Stark shift of methacryloyl fluoride at 15 kV/cm

Treat methacryloyl fluoride (SMILES C=C(C)C(=O)F), with the dihedral O–C–C–C(also bonded to H and H) near 180°, as a rigid rotor with principal axes a, b and c, ignoring nuclear spin and any torsion or inversion (whose tunnelling can average away a component of a real dipole). Its calculated dipole (B3LYP/def2-SVPD) is 3.04 D along the a axis and 1.48 D along the b axis. With no angular momentum about the field, a state is a function of the field's direction n = (x, y, z) in the frame (a, b, c). In GHz, with its rounded rotational constants, a coupling of 0.5034 per D·kV/cm and L = −i n×∇ on the unit sphere,

H = 5.3 L_x² + 3.47 L_y² + 2.12 L_z² − 23x − 11.2y.

Bound its lowest eigenvalue E, and how well 15 kV/cm orients the dipole. All claims are about this model, not about experiment.

Bounds, including derived ones and any figure marked "at least", are rounded outwards (lower ones down, upper ones up), and the field term's minimum is rounded down. Gaps and percentages come from the printed bounds.

The field term alone gives E ≥ −25.5821. To use the kinetic energy, take Barta's bound E ≥ min Hψ/ψ with ψ = exp(k·n). The linear part of this local energy is (5.59k_x − 23)x + (7.42k_y − 11.2)y, when k_z = 0, and the rest is −5.3(n×k)_x² − 3.47(n×k)_y² − 2.12(n×k)_z². Cancelling the linear part, with k ≈ (4.11, 1.51, 0), proves E ≥ −70.9, worse than before. The better choice k = (1.5, 0.65, 0) has

Hψ/ψ ≈ −14.615x − 6.377y − 0.896x² + 4.134xy − 4.77y² − 10.047z².

Add 10.05(x² + y² + z² − 1), which is zero, and complete the squares:

9.154(x + 0.2258y − 0.7983)² + 4.813(y − 0.3196)² + 0.00325z² − 16.375.

Done in exact fractions, this gives E ≥ −16.38.

From above, k = (1.9, 0.8, 0) has |⟨n⟩| = coth 2|k| − 1/(2|k|) = 0.7579890, with |k| = 2.061553, and energy (0.7579890/2.061553)(2.795·1.9² + 3.71·0.8² − 23·1.9 − 11.2·0.8). Hence E ≤ −14.779.

For a convergent ladder, keep the spherical harmonics up to J, and within the rest replace the field term by its minimum, about −25.5821. That lowers H and leaves only shell J + 1 coupled; higher shells lie above 2.12(J + 2)(J + 3) − 25.5821. At J = 0 the coupled levels solve E = −23²/[3(−19.99 − E)] − 11.2²/[3(−18.16 − E)], the rest of shell 1 lies at −16.81, and the bound is the least of all these.

J | lower | Ritz (upper) | gap/|E| | time
0 | −28 | 0 | 188% | 5 ms
1 | −20.1 | −12.1 | 54% | 6 ms
2 | −15.26 | −14.54 | 4.8% | 5 ms
3 | −14.866 | −14.837 | 0.20% | 6 ms
4 | −14.85515 | −14.85449 | 0.0044% | 8 ms
5 | −14.854970 | −14.854961 | 6.1×10⁻⁵% | 9 ms
6 | −14.854969 | −14.854968 | 6.7×10⁻⁶% | 10 ms

So the exponentials miss E by 10% from below and 0.51% from above, and the ladder passes them at J = 2 and J = 3. Second-order perturbation theory, −(23²/5.59 + 11.2²/7.42)/3 = −37.2, is too low by at least 22. Harmonic libration about the field, with quanta 10.41 and 13.98, gives half their sum less 25.5821, or −13.39, too high by at least 1.4. Taken alone, the dipole along a gives [−13.132, −13.131] and the dipole along b gives [−4.1145, −4.1144]; their sum is too low by at least 2.3.

E is concave in the field, and its slope against the relative field is −√(23² + 11.2²)⟨cos⟩, for the angle between dipole and field. At 14.85 and 15.15 kV/cm it is at least −14.66083 and −15.04943, against at most −14.85496 midway. So (−14.66083 + 14.85496)/0.01 ≤ √(23² + 11.2²)⟨cos⟩ ≤ (−14.85496 + 15.04943)/0.01, and for methacryloyl fluoride ⟨cos⟩ lies in [0.7588, 0.7602]. The last Ritz state has ⟨n⟩ = (0.7, 0.298, 0), uncertified, for a dipole along (0.899, 0.438, 0). The next eigenvalue of this H, 5.59 above E without a field, lies in [−2.105450, −2.105447] by the last row's matrices, which is 12.7495 to 12.7496 above it.

Gaps and ratios use the printed bounds unless stated. Intermediate decimals and uncertified values are each rounded from full precision, but the libration estimate uses the printed ones. The comparisons with E use the table's best bounds, which are tighter than the worked exponentials'.